The quadrupole moment Θ_xx of nicotinic acid from energy bounds alone

Nicotinic acid, C₆H₅NO₂, has the SMILES OC(=O)c1cccnc1, whose order numbers its heavy atoms. It is held planar, with these (y, z) in Å: O1 (−0.97, −2.53), C2 (0.26, −1.95), O3 (1.28, −2.60), C4 (0.19, −0.46), C5 (−1.01, 0.25), C6 (−0.96, 1.64), C7 (0.29, 2.26), N8 (1.46, 1.59), C9 (1.39, 0.26), H on O1 (−0.81, −3.49). The other hydrogens lie on the outer bisectors, with C–H = 1.09 Å. Ĥ is the Coulomb Hamiltonian of 10 π electrons (54 more are frozen) in 8 orbitals: π₁² π₂² π₃² π₄² π₅² of Hartree–Fock (RHF) in 6-31G, and the lowest 3 of the 4 virtual π combinations closest to the STO-3G space. Its rounded integrals define a finite-basis problem, not the continuum one. Energies are in mEh, with totals counted from E(RHF) = −434.116 Eh. The Fock levels are π₁ −654 (43% on O1), π₂ −559 (24% on N8), π₃ −498 (47% on O3), π₄ −402 (33% on C5), π₅ −371 (29% on C6), π₆ 134 (23% on C7), π₇ 190 (33% on C9) and π₈ 270 (34% on C2). Percentages are uncertified weights of orbitals on atoms and, below, of vectors in excitations i → a of the RHF determinant (only the largest are listed).

ψ is the lowest of 1176 ¹A′ states (in Cs), and A is the quadrupole moment Θ_xx, ½Σq(3x² − r²) over all charges q, about the centre of nuclear charge (in ea₀²). Operators are projected on these states. Enclose ⟨A⟩ in ψ from the concavity of the lowest energy of Ĥ + λA, using a sharp floor under the second level and these trial states, found anew at each λ in fixed orbitals: configuration interaction truncated by excitation rank. Bounds are rounded outwards. Widths are taken from the printed bounds; other table entries, intermediate steps and diagnostics use unrounded values.

As exceptions, the worked example's bounds on ⟨A⟩, its δ, each λ* and ratios quoted in the text come from the printed numbers. The Ritz bound U is rounded up, and Temple's L down.

Shell by shell, RHF gives −66.166 (nuclei and frozen electrons) + 2×7.911 (π₁) + 2×5.123 (π₂) + 2×10.323 (π₃) + 2×4.224 (π₄) + 2×4.767 (π₅) ≈ −1.47. A's spectrum lies between A₋ = −28.8 and A₊ = 24.8. With ψ as a trial state, the lowest ¹A′ level of Ĥ + λ(A + 1.5) obeys E₀(λ) ≤ E₀(0) + λ(⟨A⟩ + 1.5). So ⟨A⟩ is enclosed by a Ritz bound U ≥ E₀(0) and Temple's L = E − σ²/(β − E) ≤ E₀(±λ), where E and σ are a trial state's mean energy and spread. β is the second level (at λ = 0, 25% π₅ → π₇) rounded down, and is proved by an untimed Cholesky factorization after lifting the lowest state. λ is in mEh per ea₀².

CISDT (466 functions) has U = −64.8. At λ = 20, L = −104.09 − 68.644²/(185 + 104.09) ≈ −120.4, so ⟨A⟩ ≥ −1.5 + (−120.4 + 64.8)/20 ≈ −4.3. At λ = −20, L = −93.12 − 55.461²/(151 + 93.12) ≈ −105.8, so ⟨A⟩ ≤ −1.5 + (−64.8 + 105.8)/20 ≈ 0.6.
λ | E | σ | β | L | ⟨A⟩
−100 | −934.2 | 170 | −850 | −1276.5 | ≤ 10.7
−50 | −268.5 | 48.2 | −87 | −281.4 | ≤ 2.9
−20 | −93.1 | 55.5 | 151 | −105.8 | ≤ 0.6
−10 | −70.4 | 64.4 | 184 | −86.7 | ≤ 0.7
−5 | −65.5 | 68.0 | 195 | −83.3 | ≤ 2.2
0 | −64.8 | 70.5 | 201 | −83.6 | –
5 | −68.5 | 71.7 | 203 | −87.5 | ≥ −6.1
10 | −76.3 | 71.6 | 201 | −94.8 | ≥ −4.5
20 | −104.1 | 68.6 | 185 | −120.4 | ≥ −4.3
50 | −280.8 | 64.1 | −48 | −298.5 | ≥ −6.2
100 | −843.0 | 165 | −775 | −1244.5 | ≥ −13.3

Summed over excited states, the uncertified curvature −E₀″(0) is χ = 2×1.22²/389 (26% π₅ → π₇) + 2×3.28²/462 (13% π₅ → π₈) + 2×3.31²/489 (18% π₃ → π₈) + 2×2.71²/546 (40% π₁ → π₆) + … ≈ 0.165. If the uncertainty δ = U − L(0) = 18.8 and χ stayed constant, ±λ would give a width of 2δ/λ + χλ, which is least, 5.0, at λ* = √(37.6/0.165) ≈ 15. Of the actual 4.9, rounding aside, about 69% comes from curvature, 25% from the errors of L and the rest from the error of U.

For each trial space, trying round λ in a range set by λ*, the excitation gap and A's spread, and with the width in units of 0.362, the distance from RHF's −1.471 to the uncertified true −1.833:
trial | dimension | ms each | δ | λ* | best λ tried | lower | upper | width
RHF | 1 | <0.1 | 290 | 59 | ±20 | −24 | A₊ | 130
CISD | 136 | 1 | 24 | 17 | ±20 | −5.3 | 1.8 | 20
CISDT | 466 | 12 | 19 | 15 | ±20 | −4.3 | 0.6 | 14
CISDTQ | 901 | 110 | 0.65 | 2.8 | ±2 | −2.33 | −1.34 | 2.7
CISDTQ5 | 1126 | 170 | 0.31 | 1.9 | ±2 | −2.16 | −1.51 | 1.8

From CISDT to CISDTQ5, δ shrinks 61-fold and the width 7.5-fold. The RHF value, −1.471, is first excluded by CISDTQ5, and that proves that correlation in this space lowers ⟨A⟩ by 0.03 to 0.69 ea₀². ⟨A⟩ is negative, as CISDTQ is the first to prove. Of the uncertified shift, −0.362, changes of occupation (chiefly π₄ −0.055, π₅ −0.057, π₆ +0.068, π₇ +0.060 and π₈ +0.043) supply −0.014. The other −0.348 is off-diagonal, A_pq times the density matrix, with its largest terms from π₅–π₆ (2×1.29×0.0425 ≈ 0.11), π₁–π₆ (2×2.21×(−0.0204) ≈ −0.090) and π₃–π₆ (2×1.47×(−0.0281) ≈ −0.083).